The quadrupole moment Θ_xx of 2-pyrone from density matrices under an energy cap

2-Pyrone, C₅H₄O₂, is the planar ring O–C(O)–CH–CH–CH–CH, numbered 1 to 6 in that order, with O7 on C2. The ring atoms lie on a circle in the yz plane, with z pointing from its centre to O1 and numbers increasing from +z towards +y, and outside bonds are radial. It has O1–C2 = 1.39, C2–C3 = 1.47, C3–C4 = 1.36, C4–C5 = 1.44, C5–C6 = 1.36, C6–O1 = 1.33, C2–O7 = 1.20 and C–H = 1.09 Å. Ĥ is the Coulomb Hamiltonian of 8 π electrons (42 more are frozen) in 7 orbitals: π₁² π₂² π₃² π₄² of Hartree–Fock (RHF) in cc-pVDZ, and the 3 virtual π combinations closest to the STO-3G space. Its rounded integrals define a finite-basis problem, not the continuum one. Energies are in mEh, with totals counted from E(RHF) = −341.398 Eh. The Fock levels are π₁ −665 (57% on O1), π₂ −517 (50% on O7), π₃ −456 (35% on C4), π₄ −330 (28% on C3), π₅ 162 (30% on C4), π₆ 251 (32% on C2) and π₇ 402. Percentages are uncertified weights of orbitals on atoms and, below, of vectors in excitations i → a of the RHF determinant (only the largest are listed).

ψ is the lowest of 490 ¹A′ states (in Cs), and A is the quadrupole moment Θ_xx, ½Σq(3x² − r²) over all charges q, about the centre of nuclear charge (in ea₀²). Operators are projected on these states. Enclose ⟨A⟩ in ψ by semidefinite programs over the 665 elements of the one- and two-electron density matrices, given the electron number N, the spin S and an upper bound U on the energy. Bounds are rounded outwards. Widths are taken from the printed bounds; other table entries, intermediate steps and diagnostics use unrounded values.

The one-electron matrix of A has the rounded eigenvalues 0.59, 1.8, 1.99, 3.08, 3.71, 4.63, 8.07, and the nuclei and frozen electrons add −27.31. Filling the unrounded ones from either end with 4 pairs gives A₋ = −12.5 ≤ A ≤ A₊ = 11.7. Shell by shell, RHF gives −27.307 (nuclei and frozen electrons) + 2×1.921 (π₁) + 2×4.848 (π₂) + 2×2.600 (π₃) + 2×3.496 (π₄) ≈ −1.58. Every state has ⟨O†O⟩ ≥ 0 for O ~ aa (D), a†a† (Q) and a†a (G), and ⟨O†O + OO†⟩ ≥ 0 for aaa (T1). For O ~ a†a that keep its spin and spatial symmetry, the eigenstate ψ also obeys 21 Brillouin equations ⟨[Ĥ, O]⟩ = 0 (B) and, being the lowest, stability, ⟨[O†, [Ĥ, O]]⟩ ≥ 0 (St). So ⟨A⟩ lies between the extremes of A over all density matrices that pass these tests and have ⟨Ĥ⟩ ≤ U; no gap is needed. With U = −71.44, from full CI, verified dual solutions give these intervals, whose widths are in units of 0.270, the distance from RHF's −1.577 to the uncertified true −1.847:
conditions | largest block | seconds | energy ≥ | ⟨A⟩ | width
D and occupations ≤ 2 | 28 | 0.37 | −2536 | [−12.5, 11.7] | 90
DQ | 28 | 0.53 | −238 | [−4.8, 4.0] | 33
DQG | 49 | 1.1 | −78.9 | [−2.9, −0.9] | 7.4
DQG + B | 49 | 0.90 | −78.9 | [−2.26, −1.50] | 2.8
DQG + T1 | 112 | 2.3 | −73.6 | [−2.4, −1.3] | 4.1
DQG + T1 + B | 112 | 2.1 | −73.6 | [−2.06, −1.65] | 1.5

B removes 62% of the DQG width. It cannot raise the energy bound, since the relaxed set is closed under orbital rotations. T1 takes the distance from that bound to U from 7.46 to 2.16, for which a square-root law predicts a width of 2×√(2.16/7.46) ≈ 1.1; it is 1.1. Keeping occupations between 0 and 2, DQG + B gives [−2.31, −1.43] without D, [−2.5, −1.2] without Q and [−3.6, 2.7] without G.

On states of this N and S, with the squares O†O sorted by O's spin, the DQG certificates read, with rounded multipliers, A + 2.9 ⪰ 0.0630(U − Ĥ) + squares, whose mean in ψ includes 32% from singlet G, 30% from singlet Q and 21% from triplet G; and −0.9 − A ⪰ 0.0643(U − Ĥ) + squares, whose mean in ψ includes 35% from singlet G, 28% from singlet Q and 22% from triplet G. DQG's extreme one-electron density matrices (uncertified) differ most in:
element | of A | at the minimum | in ψ | at the maximum
π₂–π₆ | 2.01 | −0.115 | −0.025 | 0.051
π₂–π₅ | 1.41 | −0.084 | −0.009 | 0.056
π₂–π₇ | 1.12 | −0.041 | −0.012 | 0.038
π₁–π₆ | 1.03 | −0.051 | −0.018 | 0.016
The minimum has |⟨[Ĥ, O]⟩| = 120 for the rotation of π₂ into π₆, and a violated doublet T1 condition, led by a(π₃) a(π₇) a(π₄). The maximum has |⟨[Ĥ, O]⟩| = 120 for the rotation of π₂ into π₆, and a violated doublet T1 condition, led by a(π₃) a(π₇) a(π₄).

Looser caps give these intervals, beside the extremes over genuine states under the same cap:
cap U | all ¹A′ states (uncertified) | DQG | DQG + B | DQG + B + St
none | – | [−12.5, 11.7] | [−9.5, 8.5] | [−5.9, 4.0]
0 (RHF) | [−4.7, 1.1] | [−4.9, 1.2] | [−3.3, −0.7] | [−3.3, −0.7]
−67.3 (CISD) | [−2.6, −1.1] | [−3.1, −0.6] | [−2.37, −1.41] | [−2.37, −1.41]
−71.44 (full CI) | [−1.884, −1.810] | [−2.9, −0.9] | [−2.26, −1.50] | [−2.26, −1.50]

Under the RHF and CISD caps, DQG + B gives a narrower interval than perfect knowledge of which density matrices belong to states would. With no cap, B and St leave 41% of DQG's interval, and B alone 74%. The RHF value, −1.577, is first excluded by DQG + T1 + B, and that proves that correlation in this space lowers ⟨A⟩ by 0.07 to 0.49 ea₀². ⟨A⟩ is negative, as DQG is the first to prove.